Magnetization steps of spins 1/2 on a polyhedron of 6 triangles and 9 quadrilaterals

All 14 sites have spin s = 1/2. H = Σ J Sᵢ·Sⱼ over 27 bonds:
J = 1 on the path 1–2–…–14, 1–6, 1–12, 2–4, 2–6, 3–12, 4–13, 4–14, 5–10, 6–8, 7–12, 8–10, 9–12, 10–14, 11–14
Bound the lowest energy E(S) of each total spin. With M the total Sᶻ, which M are provably the ground state's in H − hM?

Bounds on E(S) are rounded outwards (lower ones down, upper ones up), and the largest ε is rounded up. Gaps, steps and percentages come from the printed numbers.

The polarized state has E(7) = 27×0.25 = 6.75. A magnon Σ uᵢS⁻ᵢ lowers this by ε if εuᵢ = Σⱼ J sⱼ(uᵢ − uⱼ). Here Σⱼ J sⱼ is 1.5 on {1,3,5,7,9,11,13}, 2 on {2,8,14}, 2.5 on {4,6,10} and 3 on {12}, which leads to ε(ε − 3/2)(ε − 2)(ε − 3)²(ε − 7/2)(ε² − 5ε + 9/2)(ε³ − (9/2)ε² + 6ε − 19/8)² = 0. The largest ε is the top root of ε² − 5ε + 9/2, just under 3.8229. Magnons are bosons whose hard cores and SᶻSᶻ repulsion (J > 0) only raise the energy, so E(7 − k) ≥ 6.75 − 3.8229k, and ε is the saturation field.

For S = 4, split H − 3.6M into solvable pieces and their symmetry images, whose minima add up to a lower bound. S(A) sums the spins on the sites A, and a ⊗ b → c gives the sizes of two spins and of their sum. M′ is a piece's own M:
  0.2 S₁·S₂ − 0.2M′ is least at 1/2 ⊗ 1/2 → 0: 0.2×(−0.75) − 0.2×0 = −0.15; likewise S₂·S₃, S₇·S₈, S₈·S₉, S₁₁·S₁₄ and S₁₃·S₁₄
  0.2 S₄·S₅ − 0.2M′ is least at 1/2 ⊗ 1/2 → 0: 0.2×(−0.75) − 0.2×0 = −0.15; likewise S₅·S₆ and S₅·S₁₀
  0.2 S₄·S(3,5) − 0.3M′ is least at 1/2 ⊗ 1 → 1/2: 0.2×(−1) − 0.3×(1/2) = −0.35; likewise S₄·S(5,13), S₆·S(1,5), S₆·S(5,7), S₁₀·S(5,9) and S₁₀·S(5,11)
  0.2 S₄·S(2,5,14) − 0.4M′ is least at 1/2 ⊗ 3/2 → 1: 0.2×(−1.25) − 0.4×1 = −0.65; likewise S₆·S(2,5,8) and S₁₀·S(5,8,14)
  0.2 S₅·S(4,6,10) is least at 1/2 ⊗ 3/2 → 1: 0.2×(−1.25) = −0.25
  0.25 S₁₂·S(1,7,11) − 0.5M′ is least at 1/2 ⊗ 3/2 → 1: 0.25×(−1.25) − 0.5×1 = −0.8125 [6 images]
  0.1 S₁₂·S(1,3,7,9) − 0.2M′ is least at 1/2 ⊗ 2 → 3/2: 0.1×(−1.5) − 0.2×(3/2) = −0.45; likewise S₁₂·S(1,3,11,13) and S₁₂·S(7,9,11,13)
  0.05 S₁₂·S(1,3,7,9,11,13) is least at 1/2 ⊗ 3 → 5/2: 0.05×(−2) = −0.1
  0.4 S(1,2,6)² − 1.2M′ is least at spin 1/2: 0.4×0.75 − 1.2×(1/2) = −0.3; likewise S(2,3,4)², S(4,13,14)², S(6,7,8)², S(8,9,10)² and S(10,11,14)²
Bonds in several pieces get their full J: 0.8 + 0.2 = 1 on 1–2, 1–6, 2–4; 3×0.25 + 2×0.1 + 0.05 = 1 on 1–12; 5×0.2 = 1 on 4–5 (and bonds equivalent by symmetry). The pieces' fields total 1.2 + 3×0.5 + 0.3 + 3×0.2 = 3.6 on 1, 3, 7, 9, 11, 13; 2×1.2 + 2×0.4 + 2×0.2 = 3.6 on 2, 8, 14; 2×1.2 + 0.4 + 2×0.3 + 0.2 = 3.6 on 4, 6, 10; 3×0.4 + 6×0.3 + 3×0.2 = 3.6 on 5; 6×0.5 + 3×0.2 = 3.6 on 12. Subtract the squares' s(s+1) terms, 5.4. The sum is −6×0.15 − 3×0.15 − 6×0.35 − 3×0.65 − 0.25 − 6×0.8125 − 3×0.45 − 0.1 − 6×0.3 − 5.4 = −19.175, so at M = S, E(S) ≥ −19.175 + 3.6S.

A moment bound minimizes ⟨H⟩ requiring only ⟨O†O⟩ ≥ 0 for spin polynomials O of a given degree, and that S² acts as S(S+1) in the moments used. From degree 2 it also uses two facts about a sector's lowest state: ⟨[H, Sᵢ·Sⱼ×Sₖ]⟩ = 0, and ⟨[O, [H, O]]⟩ ≥ 0 for O = Σ c Sᵢ·Sⱼ. At S = 4 the sizes are 21 (<0.1 s) and 553 (0.9 s) moments. Certified bounds on E(S), with the pieces retuned for each S:
S | multiplets | magnons ≥ | pieces ≥ | degree 1 ≥ | degree 2 ≥ | trial ≤
6 | 13 | 2.927 | 2.875 | −7.445 | 2.927 | 2.928
5 | 77 | −0.896 | −0.990 | −10.498 | −0.598 | −0.524
4 | 273 | −4.719 | −4.745 | −12.203 | −3.556 | −3.456
3 | 637 | −8.542 | −7.750 | −13.107 | −5.787 | −5.731
2 | 1001 | −12.365 | −7.750 | −13.493 | −6.729 | −6.511
1 | 1001 | −16.188 | −7.750 | −13.245 | −7.130 | −6.854
0 | 429 | −20.011 | −7.750 | −11.582 | −7.043 | −6.938

Relative to the spectrum's width, about 6.75 + 6.938 = 13.688, the worst gaps to the trial energies are 95.5% for magnons (at S = 0), 15% for pieces (at S = 3), 76% for degree 1 (at S = 6) and 2.0% for degree 2 (at S = 1).

M = S is lowest wherever its trial energy − hS is below the lower bound − hS′ of every other spin S′. That proves these steps below saturation:
  M = 2 between h = −6.511 + 7.13 = 0.619 and −5.787 + 6.511 = 0.724
  M = 3 between h = −5.731 + 6.729 = 0.998 and −3.556 + 5.731 = 2.175
  M = 4 between h = −3.456 + 5.787 = 2.331 and −0.598 + 3.456 = 2.858
  M = 5 between h = −0.524 + 3.556 = 3.032 and 2.927 + 0.524 = 3.451
  M = 6 between h = 2.928 + 0.598 = 3.526 and 6.75 − 2.928 = 3.822
The widest of these, at 3/7 of the full M, spans 31% of the saturation field. The table leaves M = 0 and 1 undecided.